Closed-form bounds for an eight-site piece of the square lattice in the Hubbard model

The sites, with one orbital each, lie on a square grid:

 1   2   3
     4   5   6
         7   8

The nine nearest-neighbour bonds are 1–2–3, 4–5–6, 7–8, 2–4, 3–5, 5–7 and 6–8. The Hamiltonian is H = −t Σ hᵢⱼ + U Σ nᵢ↑nᵢ↓, where hᵢⱼ = Σσ (c†ᵢσ cⱼσ + h.c.) hops along a bond. Here t = 1 and U = 4, so energies are in units of t.

We bracket E₀, the lowest energy of this finite lattice model with eight electrons, from the bond graph and its spectrum. Working figures are rounded, while bounds come from interval arithmetic.

Bounds are rounded outwards (lower ones down, upper ones up), and working figures to the nearest. Gaps and percentages come from the printed bounds.

The graph is bipartite, with the five sites 1, 3, 4, 6 and 7 on one sublattice and three on the other, so by Lieb's theorem the ground state has spin 1. Its adjacency matrix A has two zero eigenvalues, and the others are ±x, where y = x² solves y³ − 9y² + 18y − 4 = 0. So x = 2.4903, 1.5953 and 0.5034. Dropping the repulsion gives E₀ ≥ −2Σx ≥ −9.179.

Langer and Mattis's bound splits H − 8 by spin, into two copies of Tσ + Σsᵢ(nᵢσ − ½), where Tσ is one spin's hopping and sᵢ = 2nᵢ,−σ − 1 = ±1 is conserved. With s the diagonal matrix of those signs, each is at least −½tr√(A² + 1 − (As + sA)). Changing sign on one sublattice reverses only the last term, so by concavity it can be dropped:
E₀ ≥ 8 − tr√(A² + 1) ≈ 8 − 2(2.6836 + 1.8828 + 1.1196) − 2×1 = −5.3720, and the certified bound is E₀ ≥ −5.372.

Counting closed walks avoids the eigenvalues. From tr A² = 18, Jensen's inequality gives E₀ ≥ 8 − 8√(9/4 + 1) ≥ −6.423. The graph has nine bonds, 14 two-bond paths, 18 three-bond paths, five three-armed stars, two 4-cycles and five tailed 4-cycles, so tr A⁴ = 2×9 + 4×14 + 8×2 = 90 and tr A⁶ = 2×9 + 12×14 + 6×18 + 12×5 + 48×2 + 12×5 = 510. The Gauss rule with these moments of y = x² has nodes at the roots of 33y² − 205y + 90, 0.4754 and 5.7367, with weights 5.3017 and 2.6983. It can only overestimate √(y + 1), whose fourth derivative is negative, so E₀ ≥ −5.444, which recovers 93% of the 1.051 that Jensen lost.

For upper bounds, let the two spins fill the negative levels of −A with opposite staggered potentials ±Δ. At Δ = 1.6, with ω = √(x² + Δ²), each eigenvalue ±x contributes −x²/ω to the hopping energy and Δ/ω to the total staggered moment.

x | eigenvalues | ω | x²/ω | Δ/ω
2.4903 | 2 | 2.9600 | 2.0951 | 0.5405
1.5953 | 2 | 2.2594 | 1.1264 | 0.7082
0.5034 | 2 | 1.6773 | 0.1511 | 0.9539
0.0000 | 2 | 1.6000 | 0.0000 | 1.0000

The hopping energy is −6.7452, and the moment per site is m = 0.80065. Each site's double occupancy is (1 − mᵢ²)/4, and uneven moments only lower the total, so this spin-density wave's repulsion is at most 8(1 − m²) ≈ 2.8717, and E₀ ≤ −3.873. A self-consistent unrestricted determinant reaches −3.905, with |n↑ − n↓| = 0.88 (1), 0.83 (3, 4), 0.82 (6, 7), 0.80 (8), 0.71 (2) and 0.67 (5) on the sites in brackets.

A product of singlets puts the two-electron ground state on 2–4, 5–7 and 6–8 (2 − √8 = −0.8284 each), and leaves one electron on each of sites 1 and 3. The other six bonds average to zero, so E₀ ≤ −2.485.

With the unrestricted determinant, −5.372 ≤ E₀ ≤ −3.905, a gap of 38% of that state's binding energy from separate sites. Redoing the closed-form constructions at other U gives:

U | E₀ ≥ | ≤ spin-density wave | ≤ product of singlets | gap to the best of these
0.5 | −8.475 | −8.253 | −5.296 | 2.7%
1 | −7.860 | −7.375 | −4.684 | 6.6%
2 | −6.843 | −5.858 | −3.708 | 17%
8 | −3.630 | −2.158 | −1.416 | 68%
16 | −2.100 | −1.113 | −0.738 | 89%